Handy–Bessis bounds for the potential r⁶ (two dimensions, ℓ = 0)

A particle in two dimensions has H = ½p² + V(r), with V = r⁶ and ħ = m = 1. Its angular momentum is ℓ = 0. Bound the lowest level of this sector, E₀.

Bounds, including derived ones, are rounded outwards (lower ones down, upper ones up). Widths come from the printed numbers.

The reduced radial function u obeys −0.5u″ + Uu = Eu, with U = −0.125r⁻² + r⁶, and vanishes at the origin like √r. The lowest state has no node, so μₜ = ∫rᵗ Gu dr, with G = √r, are the moments of a positive measure. For a test function Gh, (H − E)Gh = GR with
  R = −0.5h″ − 0.5r⁻¹h′ + (r⁶ − E)h.
At E = E₀, ∫GRu dr = 0. Taking h = rᵗ gives
  μₜ₊₆ − Eμₜ − 0.5t²μₜ₋₂ = 0
With μ₀ = 1, in terms of E, μ₁, μ₋₁, μ₂ and μ₃,
  μ₆ = E
  μ₇ = Eμ₁ + 0.5μ₋₁
  μ₈ = 2 + Eμ₂
  μ₉ = 4.5μ₁ + Eμ₃

Their Hankel matrix must be positive, also when weighted by r⁻¹. For instance,
  μ₄μ₆ − μ₅² = Eμ₄ − μ₅² ≥ 0
  μ₅μ₇ − μ₆² = −E² + Eμ₁μ₅ + 0.5μ₅μ₋₁ ≥ 0
Where that fails, some h has R > 0, which the integral above forbids at E₀. At E = −1,
  h = 1
  h′ = 0
  h″ = 0
  R = r⁶ + 1
R is positive for r > 0, term by term. As h > 0 too, the local energy E + R/h exceeds E, and E₀ > −1 (Barta).
At E = 2.3,
  h = r⁴ − 6r³ + 11r² − 4r − 3.3
  h′ = 4r³ − 18r² + 22r − 4
  h″ = 12r² − 36r + 22
  R = r¹⁰ − 6r⁹ + 11r⁸ − 4r⁷ − 3.3r⁶ − 2.3r⁴ + 13.8r³ − 33.3r² + 36.2r − 14.41 + 2r⁻¹
R is positive for r > 0, with minimum 0.16 at r ≈ 1.19. Here h changes sign at r ≈ 1.39. Kept only where h < 0, so that hR < 0, the test function is a trial state of energy below E, so E₀ < 2.3.
The table has the best bounds found as more moments are used, each with an exactly checked h. Diagonalization guides the search for E. The interval's width is relative to the first excitation energy in this sector, E₁ − E₀ ≈ 5.55.

moments up to | matrix size | E₀ | width | seconds
r⁶ | 4 | ≥ −0.1 | — | 0.1
r⁸ | 5 | ≥ 0.6 | — | 0.06
r¹⁰ | 6 | [1.39, 2.05] | 0.12 | 0.07
r¹² | 7 | [1.43, 1.587] | 0.028 | 0.09
r¹⁴ | 8 | [1.543, 1.585] | 0.0076 | 0.1
r¹⁶ | 9 | [1.543, 1.5537] | 0.0019 | 0.1
r²⁰ | 11 | [1.55130, 1.55174] | 7.9×10⁻⁵ | 0.2
r²⁴ | 13 | [1.551542, 1.551566] | 4.3×10⁻⁶ | 0.3
r²⁸ | 15 | [1.55155142, 1.5515525] | 1.9×10⁻⁷ | 0.4

With moments up to r¹⁰: without the matrix weighted by r⁻¹, only E₀ ≥ 1.38 is found. Any positive factor may multiply both the measure and the test function, which changes the recursion. With moments up to r¹⁰, and factors scaled to the diagonalized state's size:

factor | E₀ | width
exp(−0.7r) | [1.41, 2.5] | 0.20
exp(−2r) | [1.0, 2.04] | 0.19
exp(−4r) | [1.10, 2.3] | 0.22
exp(−0.5r²) | [1.41, 1.88] | 0.085
exp(−r²) | [1.30, 1.64] | 0.061
exp(−3r²) | [−0.1, 2.6] | 0.49

With the factor exp(−r²),
  R = −0.5h″ + (2r − 0.5r⁻¹)h′ + (r⁶ − 2r² + 2 − E)h
  μₜ₊₆ − 2μₜ₊₂ + [2(t + 1) − E]μₜ − 0.5t²μₜ₋₂ = 0
At E = 1.53,
  h = r⁶ − 3.3r⁵ + 3.3r⁴ − 2r³ + 1.19r² − 0.1r + 2.67
  h′ = 6r⁵ − 16.5r⁴ + 13.2r³ − 6r² + 2.38r − 0.1
  h″ = 30r⁴ − 66r³ + 39.6r² − 12r + 2.38
  R = r¹² − 3.3r¹¹ + 3.3r¹⁰ − 2r⁹ − 0.81r⁸ + 6.5r⁷ + 8.54r⁶ − 30.551r⁵ + 7.571r⁴ + 28.51r³ − 26.4207r² + 8.753r − 1.1251 + 0.05r⁻¹
R is positive for r > 0, with minimum 0.0074 at r ≈ 0.507. Also h > 0, so E₀ > 1.53.
At E = 1.67,
  h = r⁴ − 0.9r² − 0.06r − 3.9
  h′ = 4r³ − 1.8r − 0.06
  h″ = 12r² − 1.8
  R = r¹⁰ − 0.9r⁸ − 0.06r⁷ − 5.9r⁶ + 10.13r⁴ + 0.12r³ − 4.097r² − 0.1398r + 0.513 + 0.03r⁻¹
R is positive for r > 0, with minimum 0.027 at r ≈ 0.530. Here h changes sign at r ≈ 1.58, so E₀ < 1.67.

moments up to | E₀ with this factor | width | seconds
r⁶ | ≥ 0.9 | — | 0.05
r⁸ | [1.12, 2.3] | 0.21 | 0.07
r¹⁰ | [1.30, 1.64] | 0.061 | 0.09
r¹² | [1.535, 1.63] | 0.017 | 0.1
r¹⁴ | [1.540, 1.559] | 0.0034 | 0.1
r¹⁶ | [1.5492, 1.5531] | 7.0×10⁻⁴ | 0.1
r²⁰ | [1.55140, 1.551580] | 3.2×10⁻⁵ | 0.2
r²⁴ | [1.5515482, 1.5515546] | 1.2×10⁻⁶ | 0.3
r²⁸ | [1.55155160, 1.55155189] | 5.2×10⁻⁸ | 0.4

E₀ is concave in the coefficient of r⁶ in V, with slope ⟨r⁶⟩. The same method gives E₀ ≥ 1.4673669 at 0.8 and E₀ ≥ 1.6239084 at 1.2. The chords to E₀ ≤ 1.55155189 at 1 put ⟨r⁶⟩ in [0.361, 0.421], and diagonalization gives 0.388.

Perturbation theory about the oscillator 2r², whose lowest state is √r exp(−r²), multiplies that state by 1 + h₁ + h₂ + …, with
  h₁ = (6r² − 9r⁴ − 4r⁶)/48
  h₂ = (12330r² + 6255r⁴ + 2400r⁶ + 1155r⁸ + 504r¹⁰ + 80r¹²)/23040
Its partial sums, of the terms as rounded, compare with the best bounds on E₀ as follows.

order | energy term | sum | (sum − nearer bound)/(E₁ − E₀)
0 and 1 | 1.75 | 1.750 | 0.036
2 | −137/128 ≈ −1.070 | 0.680 | −0.16
3 | 17501/2048 ≈ 8.545 | 9.225 | 1.4
4 | ≈ −117.175 | −107.950 | −20

Let E* be the lowest level for ℓ = 1. With test functions r^(3/2) exp(−r²) h,
  R = −0.5h″ + (2r − 1.5r⁻¹)h′ + (r⁶ − 2r² + 4 − E)h
  μₜ₊₆ − 2μₜ₊₂ + [2(t + 2) − E]μₜ − 0.5t(t + 2)μₜ₋₂ = 0
  μ₆ = −4 + E + 2μ₂
  μ₇ = −6μ₁ + Eμ₁ + 1.5μ₋₁ + 2μ₃
  μ₈ = 4 − 8μ₂ + Eμ₂ + 2μ₄
At E = 3.5,
  h = r⁴ − 4r³ + 4.6r² − 2.2r + 2.2
  h′ = 4r³ − 12r² + 9.2r − 2.2
  h″ = 12r² − 24r + 9.2
  R = r¹⁰ − 4r⁹ + 4.6r⁸ − 2.2r⁷ + 0.2r⁶ + 8r⁵ − 0.7r⁴ − 21.6r³ + 4.3r² + 24.5r − 17.3 + 3.3r⁻¹
R is positive for r > 0, with minimum 0.048 at r ≈ 1.08. Also h > 0, so E* > 3.5.
At E = 4.1,
  h = r⁴ + 30r³ − 25r − 83
  h′ = 4r³ + 90r² − 25
  h″ = 12r² + 180r
  R = r¹⁰ + 30r⁹ − 25r⁷ − 85r⁶ − 60r⁵ + 7.9r⁴ + 227r³ + 154r² − 272.5r + 8.3 + 37.5r⁻¹
R is positive for r > 0, with minimum 3.5 at r ≈ 0.626. Here h changes sign at r ≈ 1.57, so E* < 4.1.
Moments up to r²⁸ put E* in [3.74510782, 3.74510818], and E* − E₀ in [2.19355593, 2.19355658].